Two bosons and an impurity in a one-dimensional trap

Two identical bosons A of mass 6 and an atom B of mass 1 move on a continuous line, each in a harmonic trap with ħ = ω = 1. Pairs repel by gδ(x − x′), with g(AA) = 2 and g(AB) = 0.5. E is the lowest level of odd parity of the internal motion, without the centre of mass's ½.

Bounds are rounded outwards (lower ones down, upper ones up). Gaps come from the printed numbers.

In mass-scaled coordinates this is a plane oscillator, where a pair of reduced mass μ makes a δ line of strength γ = g√μ: 2√3 = 3.4641 for AA and 0.5√(6/7) = 0.46291 for AB. Each ordering fills a wedge of angle φ, with cos²φ = 3 × (6/7)/6² = 1/14 (74.50°) for AAB and cos²φ = (6/7) × (6/7)/1² = 36/49 (31.00°) for ABA. Free levels are 2, 4, 4, 6, 6, 6, 8, 8, …, and hard cores on all three pairs give 1 + 180°/74.50° in AAB, so 2 ≤ E ≤ 3.417.

In the free state with (1, 0) quanta along and across AA, √π V = 3.4641 + 2 × 0.46291 × 1/14 ≈ 3.530, so first order estimates 2 + 3.530/√π = 3.992, beyond even the hard-core value.

Weinstein weakens each line by letting it act on only n Hermite modes. With G their free resolvent, each negative eigenvalue of 1/γ + G(ε) is a level lifted above ε. Take ε = 2.78 and the mode x exp(−x²/2), which leaves 1.28 for the motion across. On one line G = Γ(−0.39)/2Γ(0.11) = −0.21833. Between lines whose directions differ by θ, √π G = Σⱼ C(2j, j) 4⁻ʲ cos²ʲ⁻¹θ (cos²θ − 2j sin²θ)/(2j + 2 − ε):
AA and AB, θ = 74.50°: √(1/14) × [−1/0.78 − (25/28)/1.22 − (153/1568)/3.22 − (55/6272)/5.22 − 0.000733/7.22 + …], so the whole series gives G = −0.30851
AB and the other AB, θ = 180° − 31.00°: −√(36/49) × [−1/0.78 + (5/49)/1.22 − (216/2401)/3.22 − (2430/16807)/5.22 − 0.150/7.22 + …], so G = 0.64113.
On AA and the normalized sum of the AB modes (whose coupling to AA gains √2), 1/γ + G = [[0.28868 − 0.21833, −0.43630], [−0.43630, 2.16025 − 0.21833 + 0.64113]], with eigenvalues −0.0033 and 2.66. Of one free level under 2.78, none can stay, so E ≥ 2.78. At 2.83, [[0.126, −0.427], [−0.427, 2.600]] lifts zero of one, too few.

Rayleigh–Ritz with polynomials in each wedge's polar coordinates gives upper bounds. Gaps are relative to the shift from 2, about 0.787.
n | trial functions | lower | upper | gap | time
1 | 4 | 2.78 | 3.00 | 28% | 80 ms
2 | 12 | 2.7861 | 2.7889 | 0.36% | 90 ms
4 | 40 | 2.786479 | 2.786542 | 0.0080% | 0.11 s
8 | 84 | 2.7865295 | 2.7865389 | 0.0012% | 0.16 s
16 | 180 | 2.7865372 | 2.7865388 | 0.00020% | 0.33 s
32 | 288 | 2.78653847 | 2.78653878 | 3.9×10⁻⁵% | 0.93 s
So 2.78653847 ≤ E ≤ 2.78653878. Eight modes give 2.031 without AA (whose trial ⟨V⟩ is 0.239) and 2.722 without AB (whose trial ⟨V⟩ is 0.052).

The same methods enclose the other low levels of this symmetry.
level | free | bounds (lower at n = 8) | all cores hard
second | 4 | [4.711220, 4.711249] | 3 + 180°/74.50° ≈ 5.416 in AAB
third | 4 | [4.834373, 4.834376] | 1 + 360°/74.50° ≈ 5.832 in AAB
fourth | 6 | [6.655911, 6.655975] | 5 + 180°/74.50° ≈ 7.416 in AAB
fifth | 6 | [6.778866, 6.778871] | 3 + 360°/74.50° ≈ 7.832 in AAB
sixth | 6 | [6.842773, 6.842779] | 1 + 540°/74.50° ≈ 8.248 in AAB

Scaling all couplings:
g(AA), g(AB) | lower at n = 16 | upper
0.2, 0.05 | 2.1755144 | 2.1755145
1, 0.25 | 2.5734888 | 2.5734894
4, 1 | 2.9705976 | 2.9706013
20, 5 | 3.262265 | 3.262277